# A lower bound from separate bonds, with squares for the couplings between them: one C–N π bond and one N–H σ bond of the singlet N[C]F

The singlet CH₂FN (SMILES N[C]F). Bond lengths in Å: N–C 1.30; N–H4 1.02. We keep 4 electrons in 4 atom-centred combinations of RHF/cc-pVDZ orbitals, and freeze the other 20. They are 1 = sp(N→H4), 2 = s(H4), 3 = p(N), 4 = p(C). Only the Coulomb integrals (pp|qq) and the larger exchange integrals (pq|pq) are kept, and the mean field of the others is included in h.

H = Σ h_pq E_pq + ½ Σ (pq|rs) (E_pq E_rs − δ_qr E_ps), where E_pq = a†_p↑ a_q↑ + a†_p↓ a_q↓. It is defined by these rounded integrals, in units of 10 millihartree, with h_pq = h_qp and (pq|rs) = (qp|rs) = (rs|pq). Any others are zero.
h11 = −253, h22 = −168, h33 = −220, h44 = −117, h12 = −43, h34 = −15
(11|11) = 95, (11|22) = 53, (11|33) = 70, (11|44) = 33, (22|22) = 78, (22|33) = 40, (22|44) = 24, (33|33) = 69, (33|44) = 35, (44|44) = 62
(13|13) = 7

Proved bounds are rounded outwards, the gaps between them come from the printed numbers, and a number after “at most” is rounded up. Means, estimates and other approximate numbers below are rounded one at a time, so a list of them can miss its exact total in the last digit, and one that shows as zero may just be small. The bounds and gains that are used to compare choices come from unrounded coefficients, so a proof with rounded ones can differ from them. Choices that are combined are tuned again together, so their gains do not simply add.

The aim is to bound the lowest energy E of 4 electrons from below, while solving nothing larger than two orbitals. Write E12 for E_pq with p = 1 and q = 2, n1 = E11, T12 = E12 + E21, d1 = n1 (n1 − 1)/2 for double occupation, and |X|² = X†X.

An exchange integral K = (pq|pq) contributes −½ K n_p n_q − 2K S_p·S_q + K P_pq to H, where S_p is the spin in orbital p and P_pq = (E_pq² + E_qp²)/2 moves a pair. Between fragments, count its first term as part of the Coulomb repulsion.

## Choosing the fragments

Keep together pairs of orbitals that form bonds in the Hartree–Fock state, and give each fragment the number of electrons that it has there, rounded:
A: orbitals 1 and 2, joined by h12 = −43, with two electrons
B: orbitals 3 and 4, joined by h34 = −15, with two electrons
Solving each bond in the mean field of the rest gives occupations near m = (1.2, 0.8, 1.6, 0.4). The potential that these put on each orbital from the other fragments is (119.6, 73.6, 111.8, 58.8). Measure each fragment's excess of electrons Q, and each bond's dipole D, from them:
QA = n1 + n2 − 2, QB = n3 + n4 − 2
DA = (n1 − n2)/2 − 0.2, DB = (n3 − n4)/2 − 0.6

Then, with the mean field's double counting as the constant,
H = −202.4 + HA + HB + W − 14 S1·S3 + 7 P13
HA = −133.4 n1 − 94.4 n2 + 95 d1 + 78 d2 + 53 n1 n2 − 43 T12
HB = −108.2 n3 − 58.2 n4 + 69 d3 + 62 d4 + 35 n3 n4 − 15 T34
W = 40.875 QA QB + 24.75 QA DB + 17.75 QB DA + 17.5 DA DB

## A trial state

Each bond's lowest singlet comes from a 3 × 3 matrix. With the electrons created in the order of their orbitals, up before down, the fragments' states are close to
φA = 50|20⟩ + 45|↑↓⟩ − 45|↓↑⟩ + 28|02⟩, with ⟨HA⟩ ≈ −249.25 and ⟨DA²⟩ ≈ 0.39
φB = 50|20⟩ + 27|↑↓⟩ − 27|↓↑⟩ + 8|02⟩, with ⟨HB⟩ ≈ −163.48 and ⟨DB²⟩ ≈ 0.27
From the unrounded means, their product Φ has an energy of about −615.13. Mixing in a little of what the couplings do to it, in amounts that are tuned numerically with the whole of H, gives
ψ = (1 − 0.1 DA DB) Φ
and summing exactly over its determinants shows that E ≤ −615.34.

## A first bound

Each P_pq − 2 S_p·S_q is at least −1, as its two parts act on different occupations, so the exchange contributes at least −7. W has only cross terms, and since 2xy ≥ −x² − y², it becomes a sum of squares once enough of each Q² and D² is added. What is added is subtracted from that fragment's Hamiltonian. The amounts are tuned numerically. A Q² costs nothing so long as the fragment still prefers its own number of electrons, but a D² costs its mean value, so the tuning keeps those small.

Completing squares exactly, with the last Q eliminated, confirms that
W + 53.6 QA² + 32 QB² + 11.8 DA² + 16.1 DB² ≥ 0.
Subtract from each fragment's Hamiltonian all the terms that were added for it to complete squares, and also μQ, with μ = −16, which changes nothing as the Q add up to zero. Its lowest levels with each number of electrons, rounded down, are then these.

| fragment | 0 | 1 | 2 | 3 | 4 |
| --- | --- | --- | --- | --- | --- |
| A | −246.88 | −233.22 | −254.06 | −234.09 | −253.48 |
| B | −165.80 | −162.48 | −168.16 | −159.04 | −163.60 |

Adding the lowest of each gives E ≥ −202.4 − 7 − 254.06 − 168.16 = −631.62.

The lower bound is at most 16.28 below the upper bound. Evaluating each nonnegative part in ψ shows where that slack lies.

| part | slack |
| --- | --- |
| the bound on the exchange | 7.00 |
| the quadratic form | 8.66 |
| fragment A, above its lowest level | 0.26 |
| fragment B, above its lowest level | 0.35 |
| rounding of the total and of the rows above | 0.01 |

## What to improve

The couplings lower the energy from Φ to ψ by only about 0.21, as they act at second order, while this bound pays for them at first order. The cure is to use squares whose large part gives zero on Φ.

With the best coefficients, better squares would gain this much (computed, not proved).

| better squares for | gain |
| --- | --- |
| the exchange | 5.09 |
| the dipoles | 8.16 |

Treat the exchange and the dipoles. Together they could gain about 14.24.

Besides rounding, two things can make a proof fall short: its tuning leaves safety margins, and it doesn't split a coupling between two fragments if either unrounded part would be under a fifth of it.

## Squares for the exchange

The spin S_p of one orbital in a bond turns the bond's singlet into its triplet. So does the anti-Hermitian spin current S_pq − S_qp, where S_pq = ½ a_p† σ a_q with σ the Pauli matrices. A combination Y of the two annihilates the singlet if, apart from its sign, the current's coefficient is the covalent amplitude divided by the sum of the ionic ones. Rounding that gives
Y1 = S1 − 0.58(S12 − S21)

For a spin S_r in another fragment, summing over components, |α Y_p + ½ τ S_r|²/α = τ S_p·S_r + α |Y_p|² + (τ²/4α) S_r², and α can grow until an excited level of p's fragment comes down to its ground state. With tuned values, and rounding up,
−14 S1·S3 + 40|Y1|² + 1.23 S3² ≥ 0

Removing a pair from orbital p, with b_p = a_p↓ a_p↑, either starts from Q > 0 in its fragment or ends at Q < −1. With brackets for the projectors on these, and e_p = 1 − n_p + d_p for an empty orbital, the squares |α b_p [Q > 0] + τ b_q|²/α + |α′ b_p† [Q < −1] + τ b_q†|²/α′ give, after rounding up,
4 P13 + 41 d1 [QA > 0] + 0.4 d3 + 30 e1 [QA < −1] + 0.54 e3 ≥ 0
3 P13 + 21 d3 [QB > 0] + 0.43 d1 + 19 e3 [QB < −1] + 0.48 e1 ≥ 0

## Squares for the dispersion

Give half of each product of two dipoles to each of its bonds. The terms of W with a dipole are then Σ D V, where the fields are
VA = 17.75 QB + 8.75 DB
VB = 24.75 QA + 8.75 DA
D doesn't vanish on a bond's state φ, but the anti-Hermitian current E_pq − E_qp excites φ in nearly the same way. So R = D + y (E_pq − E_qp) nearly annihilates it, when y minimizes the length of Rφ:
RA = DA − 0.41(E12 − E21), with ⟨|RA|²⟩ ≈ 0.003 in φA
RB = DB − 0.33(E34 − E43), with ⟨|RB|²⟩ ≈ 0.010 in φB
The current drops out of the cross term of the square w |R + V/2w|² = w |R|² + D V + V²/4w, because it commutes with V. That replaces D V by −V²/4w, a polarization energy, and subtracts w |R|² from the bond's Hamiltonian. So w can grow until that brings one of the bond's other levels down to φ. Tuning all the coefficients together gives w = 32.9 for A and w = 22 for B. What is left of W is its terms with two Q, which we call W′.

## The improved bound

Completing squares exactly, with the last Q eliminated, confirms that
W′ − VA²/131.6 − VB²/88 + 43.7 QA² + 23.3 QB² + 1.4 DA² + 0.9 DB² ≥ 0.
Subtract from each fragment's Hamiltonian all the terms that were added for it to complete squares, and also μQ, with μ = −21, which changes nothing as the Q add up to zero. Its lowest levels with each number of electrons, rounded down, are then these.

| fragment | 0 | 1 | 2 | 3 | 4 |
| --- | --- | --- | --- | --- | --- |
| A | −248.66 | −249.37 | −250.17 | −248.80 | −246.21 |
| B | −162.99 | −158.42 | −164.77 | −163.52 | −142.65 |

Adding the lowest of each gives E ≥ −202.4 − 250.17 − 164.77 = −617.34.

The lower bound is at most 2.00 below the upper bound. Evaluating each nonnegative part in ψ shows where that slack lies.

| part | slack |
| --- | --- |
| the squares for S1·S3 | 0.34 |
| the squares for P13 | 0.45 |
| the square with RA | 0.12 |
| the square with RB | 0.41 |
| the quadratic form | 0.30 |
| fragment A, above its lowest level | 0.13 |
| fragment B, above its lowest level | 0.25 |

## Result

So −617.34 ≤ E ≤ −615.34 is proved for this Hamiltonian. The window is 2.00 wide (about 20 millihartree). Diagonalizing in floating point gives E ≈ −615.44, which isn't part of the proof.

# The same method for 6 electrons in 6 orbitals of the cation CC[CH+]O with its C1–C2 bond stretched to 2.30 Å

The cation C₃H₇O⁺ (SMILES CC[CH+]O, with its heavy atoms numbered from the left), with its C1–C2 bond stretched from 1.54 to 2.30 Å. Bond lengths in Å: C3–O 1.25; C2–H9 1.11. We keep 6 electrons in 6 atom-centred combinations of RHF/6-31G orbitals, and freeze the other 26. They are 1 = sp(C2→H9), 2 = s(H9), 3 = p(C3), 4 = p(O), 5 = sp(C1→C2), 6 = sp(C2→C1). Only the Coulomb integrals (pp|qq) and the larger exchange integrals (pq|pq) are kept, and the mean field of the others is included in h. Off-diagonal elements of h that are smaller than 20 millihartree are dropped.

H = Σ h_pq E_pq + ½ Σ (pq|rs) (E_pq E_rs − δ_qr E_ps), where E_pq = a†_p↑ a_q↑ + a†_p↓ a_q↓. It is defined by these rounded integrals, in millihartree, with h_pq = h_qp and (pq|rs) = (qp|rs) = (rs|pq). Any others are zero.
h11 = −2515, h22 = −1999, h33 = −2063, h44 = −2270, h55 = −1597, h66 = −2393, h12 = −389, h13 = 109, h15 = −25, h16 = −51, h25 = −28, h26 = −26, h34 = −154, h36 = −72, h56 = −136
(11|11) = 792, (11|22) = 488, (11|33) = 314, (11|44) = 203, (11|55) = 257, (11|66) = 585, (22|22) = 823, (22|33) = 246, (22|44) = 172, (22|55) = 201, (22|66) = 350, (33|33) = 648, (33|44) = 360, (33|55) = 181, (33|66) = 302, (44|44) = 818, (44|55) = 130, (44|66) = 198, (55|55) = 638, (55|66) = 321, (66|66) = 654
(16|16) = 57

The aim is to bound the lowest energy E of 6 electrons from below, while solving nothing larger than two orbitals.

## Choosing the fragments

Keep together pairs of orbitals that form bonds in the Hartree–Fock state, and give each fragment the number of electrons that it has there, rounded:
A: orbitals 1 and 2, joined by h12 = −389, with two electrons
B: orbitals 3 and 4, joined by h34 = −154, with two electrons
C: orbitals 5 and 6, joined by h56 = −136, with two electrons
Solving each bond in the mean field of the rest gives occupations near m = (1.1, 0.9, 0.5, 1.5, 0.8, 1.2). The potential that these put on each orbital from the other fragments is (1334.9, 961.8, 1074, 719.7, 749.1, 1375.15). Measure each fragment's excess of electrons Q, and each bond's dipole D, from them:
QA = n1 + n2 − 2, QB = n3 + n4 − 2, QC = n5 + n6 − 2
DA = (n1 − n2)/2 − 0.1, DB = (n3 − n4)/2 + 0.5, DC = (n5 − n6)/2 + 0.2

Then, with the mean field's double counting as the constant,
H = −3100.01 + HA + HB + HC + W + 109 T13 − 25 T15 − 51 T16 − 28 T25 − 26 T26 − 72 T36 − 114 S1·S6 + 57 P16
HA = −1180.1 n1 − 1037.2 n2 + 792 d1 + 823 d2 + 488 n1 n2 − 389 T12
HB = −989 n3 − 1550.3 n4 + 648 d3 + 818 d4 + 360 n3 n4 − 154 T34
HC = −847.9 n5 − 1017.85 n6 + 638 d5 + 654 d6 + 321 n5 n6 − 136 T56
W = 233.75 QA QB + 341.125 QA QC + 92.5 QA DB − 224.25 QA DC + 202.75 QB QC + 49.5 QB DA − 94.5 QB DC + 131.25 QC DA + 77.5 QC DB + 37 DA DB − 150.5 DA DC − 53 DB DC

## A trial state

Each bond's lowest singlet comes from a 3 × 3 matrix. With the electrons created in the order of their orbitals, up before down, the fragments' states are close to
φA = 49|20⟩ + 50|↑↓⟩ − 50|↓↑⟩ + 34|02⟩, with ⟨HA⟩ ≈ −2374.2 and ⟨DA²⟩ ≈ 0.40
φB = 8|20⟩ + 31|↑↓⟩ − 31|↓↑⟩ + 50|02⟩, with ⟨HB⟩ ≈ −2471.6 and ⟨DB²⟩ ≈ 0.28
φC = 21|20⟩ + 50|↑↓⟩ − 50|↓↑⟩ + 41|02⟩, with ⟨HC⟩ ≈ −1712.9 and ⟨DC²⟩ ≈ 0.27
From the unrounded means, their product Φ has an energy of about −9658.9. Mixing in a little of what the couplings do to it, in amounts that are tuned numerically with the whole of H, gives
ψ = (1 − 0.04 DA DB + 0.09 DA DC + 0.06 DB DC − 0.04 E13 − 0.01 E14 + 0.03 E23 − 0.12 E31 − 0.06 E32 + 0.06 E35 + 0.14 E36 + 0.07 E41 + 0.04 E42 − 0.05 E45 − 0.09 E46 + 0.02 E51 + 0.02 E52 − 0.02 E53 + 0.04 E61 + 0.03 E62 + 0.04 E63 + 0.02 E64) Φ
and summing exactly over its determinants shows that E ≤ −9704.3.

## A first bound

Each T lies between −2 and 2, so the hops between fragments contribute at least −622. Each P_pq − 2 S_p·S_q is at least −1, as its two parts act on different occupations, so the exchange contributes at least −57.

Completing squares exactly, with the last Q eliminated, confirms that
W + 454 QA² + 155 QB² + 291 QC² + 86 DA² + 19 DB² + 160 DC² ≥ 0.
Subtract from each fragment's Hamiltonian all the terms that were added for it to complete squares, and also μQ, with μ = −290, which changes nothing as the Q add up to zero. Its lowest levels with each number of electrons, rounded down, are then these.

| fragment | 0 | 1 | 2 | 3 | 4 |
| --- | --- | --- | --- | --- | --- |
| A | −2396.9 | −2269.1 | −2409.5 | −2125.7 | −2104.5 |
| B | −1204.8 | −2036.0 | −2477.1 | −2472.1 | −2217.4 |
| C | −1750.4 | −1706.3 | −1762.3 | −1701.3 | −1745.9 |

Adding the lowest of each gives E ≥ −3100.01 − 622 − 57 − 2409.5 − 2477.1 − 1762.3 = −10427.91.

The lower bound is at most 723.7 below the upper bound.

| part | slack |
| --- | --- |
| the bound on the hops | 540.6 |
| the bound on the exchange | 57.0 |
| the quadratic form | 104.8 |
| fragment A, above its lowest level | 8.3 |
| fragment B, above its lowest level | 2.9 |
| fragment C, above its lowest level | 10.0 |
| rounding of the total and of the rows above | 0.1 |

## What to improve

The couplings lower the energy from Φ to ψ by only about 45.4, as they act at second order, while this bound pays for them at first order.

For the hops, it may help to use each bond's bonding and antibonding orbitals, which are nearly full and nearly empty unless the bond is stretched. Name them after the bond, with a star for antibonding. Before normalizing, simple ones are
A = (4, 3) and A* = (3, −4) on orbitals 1 and 2, with ⟨nA*⟩ ≈ 0.03 in φA
B = (1, 2) and B* = (2, −1) on orbitals 3 and 4, with ⟨nB*⟩ ≈ 0.03 in φB
C = (3, 4) and C* = (4, −3) on orbitals 5 and 6, with ⟨nC*⟩ ≈ 0.12 in φC
Between the normalized orbitals, the hops are
(436/√125) T(A, B) + (872/√125) T(A, B*) + (327/√125) T(A*, B) + (654/√125) T(A*, B*) − 67.2 T(A, C) + 4.4 T(A, C*) − 3.4 T(A*, C) + 11.8 T(A*, C*) − (288/√125) T(B, C) + (216/√125) T(B, C*) − (576/√125) T(B*, C) + (432/√125) T(B*, C*)

With the best coefficients, better squares would gain this much (computed, not proved).

| better squares for | gain |
| --- | --- |
| the hops as they stand | 186.9 |
| the hops in terms of bonding and antibonding orbitals | 395.6 |
| the exchange | 46.6 |
| the dipoles | 74.9 |

Combined with the exchange and the dipoles, the two ways of treating the hops would gain about 329.5 and 493.0 in all, when tuned together. Treat the hops in terms of bonding and antibonding orbitals, the exchange and the dipoles.

## Squares for the hops that Pauli's principle blocks

A hop τ T between two nearly full orbitals p and q can hardly act. Summing over spin, |α a_p† − τ a_q†|²/α = τ T_pq + α (2 − n_p) + (τ²/α)(2 − n_q), in which both new terms nearly vanish on Φ. Between two nearly empty orbitals, use |α a_p + τ a_q|²/α in the same way. With α tuned, and rounding up,
(436/√125) T(A, B) + 29.6(2 − nA) + 51.5(2 − nB) ≥ 0
(654/√125) T(A*, B*) + 108 nA* + 31.7 nB* ≥ 0
−67.2 T(A, C) + 91.9(2 − nA) + 49.2(2 − nC) ≥ 0
11.8 T(A*, C*) + 19 nA* + 7.4 nC* ≥ 0
−(288/√125) T(B, C) + 46(2 − nB) + 14.5(2 − nC) ≥ 0
(432/√125) T(B*, C*) + 35.3 nB* + 42.4 nC* ≥ 0

## Squares for the charge transfer

Let [Q > 0] and [Q < 0] project on too many and too few electrons in the fragment of orbital p. Removing an electron from p either starts from Q > 0 or ends at Q < 0, so, summing over spin,
|α a_p [Q > 0] + τ a_q|²/α + |α′ a_p† [Q < 0] − τ a_q†|²/α′ = τ T_pq + α n_p [Q > 0] + (τ²/α) n_q + α′ (2 − n_p) [Q < 0] + (τ²/α′)(2 − n_q).
The terms with α and α′ act only on ionized fragments, whose levels have room to come down. A hop's coefficient can be split into a part τ for each of its ends, to use the room in both fragments. With tuned values, and rounding up,
(872/√125) T(A, B*) + 139 nA [QA > 0] + 43.8 nB* + 160(2 − nA) [QA < 0] + 38.1(2 − nB*) ≥ 0
(327/√125) T(A*, B) + 13.6 nB [QB > 0] + 63 nA* + 165(2 − nB) [QB < 0] + 5.2(2 − nA*) ≥ 0
4.4 T(A, C*) + 12 nC* [QC > 0] + 1.7 nA + 3.6(2 − nC*) [QC < 0] + 5.4(2 − nA) ≥ 0
−3.4 T(A*, C) + 3.4 nC [QC > 0] + 3.4 nA* + 7.3(2 − nC) [QC < 0] + 1.6(2 − nA*) ≥ 0
(216/√125) T(B, C*) + 59 nC* [QC > 0] + 6.4 nB + 12.1(2 − nC*) [QC < 0] + 31(2 − nB) ≥ 0
−(427/√125) T(B*, C) + 60.4 nB* [QB > 0] + 24.2 nC + 109(2 − nB*) [QB < 0] + 13.4(2 − nC) ≥ 0
−(149/√125) T(B*, C) + 25 nC [QC > 0] + 7.2 nB* + 25(2 − nC) [QC < 0] + 7.2(2 − nB*) ≥ 0

## Squares for the exchange

The spin S_p of one orbital in a bond turns the bond's singlet into its triplet. So does the anti-Hermitian spin current S_pq − S_qp, where S_pq = ½ a_p† σ a_q with σ the Pauli matrices. A combination Y of the two annihilates the singlet if, apart from its sign, the current's coefficient is the covalent amplitude divided by the sum of the ionic ones. Rounding that gives
Y1 = S1 − 0.6(S12 − S21)

With tuned values, and rounding up,
−114 S1·S6 + 100|Y1|² + 32.5 S6² ≥ 0

Removing a pair from orbital p, with b_p = a_p↓ a_p↑, either starts from Q > 0 in its fragment or ends at Q < −1. With brackets for the projectors on these, and e_p = 1 − n_p + d_p for an empty orbital, the squares |α b_p [Q > 0] + τ b_q|²/α + |α′ b_p† [Q < −1] + τ b_q†|²/α′ give
57 P16 + 90.6 d1 [QA > 0] + 35.9 d6 + 192 e1 [QA < −1] + 17 e6 ≥ 0

## Squares for the dispersion

The terms of W with a dipole are then Σ D V, where the fields are
VA = 49.5 QB + 131.25 QC + 18.5 DB − 75.25 DC
VB = 92.5 QA + 77.5 QC + 18.5 DA − 26.5 DC
VC = −224.25 QA − 94.5 QB − 75.25 DA − 26.5 DB
D doesn't vanish on a bond's state φ, but the anti-Hermitian current E_pq − E_qp excites φ in nearly the same way. So R = D + y (E_pq − E_qp) nearly annihilates it, when y minimizes the length of Rφ:
RA = DA − 0.41(E12 − E21), with ⟨|RA|²⟩ ≈ 0.003 in φA
RB = DB − 0.32(E34 − E43), with ⟨|RB|²⟩ ≈ 0.022 in φB
RC = DC − 0.3(E56 − E65), with ⟨|RC|²⟩ ≈ 0.009 in φC
Tuning all the coefficients together gives w = 237 for A, w = 120 for B and w = 227 for C.

## The improved bound

Completing squares exactly, with the last Q eliminated, confirms that
W′ − VA²/948 − VB²/480 − VC²/908 + 242 QA² + 43 QB² + 197 QC² + 30 DA² + 10 DB² + 29 DC² ≥ 0.
Subtract from each fragment's Hamiltonian all the terms that were added for it to complete squares, and also μQ, with μ = −326, which changes nothing as the Q add up to zero. Its lowest levels with each number of electrons, rounded down, are then these.

| fragment | 0 | 1 | 2 | 3 | 4 |
| --- | --- | --- | --- | --- | --- |
| A | −2402.1 | −2414.6 | −2420.0 | −2415.2 | −1945.1 |
| B | −1752.1 | −2591.1 | −2598.4 | −2596.0 | −2121.9 |
| C | −1717.5 | −1819.3 | −1822.3 | −1816.5 | −1684.5 |

Adding the lowest of each gives E ≥ −3100.01 − 2420 − 2598.4 − 1822.3 = −9940.71.

The lower bound is at most 236.5 below the upper bound.

| part | slack |
| --- | --- |
| the squares for T(A, B) | 3.9 |
| the squares for T(A, B*) | 42.3 |
| the squares for T(A*, B) | 12.1 |
| the squares for T(A*, B*) | 8.8 |
| the squares for T(A, C) | 7.5 |
| the squares for T(A, C*) | 3.9 |
| the squares for T(A*, C) | 3.7 |
| the squares for T(A*, C*) | 1.5 |
| the squares for T(B, C) | 4.1 |
| the squares for T(B, C*) | 13.0 |
| the squares for T(B*, C) | 38.3 |
| the squares for T(B*, C*) | 9.8 |
| the squares for S1·S6 | 17.9 |
| the squares for P16 | 9.6 |
| the square with RA | 1.6 |
| the square with RB | 3.1 |
| the square with RC | 4.7 |
| the quadratic form | 18.0 |
| fragment A, above its lowest level | 7.9 |
| fragment B, above its lowest level | 12.0 |
| fragment C, above its lowest level | 12.8 |

## Result

So, rounding outwards, −9940.8 ≤ E ≤ −9704.3 is proved for this Hamiltonian. The window is 236.5 millihartree wide. Diagonalizing in floating point gives E ≈ −9709.3, which isn't part of the proof.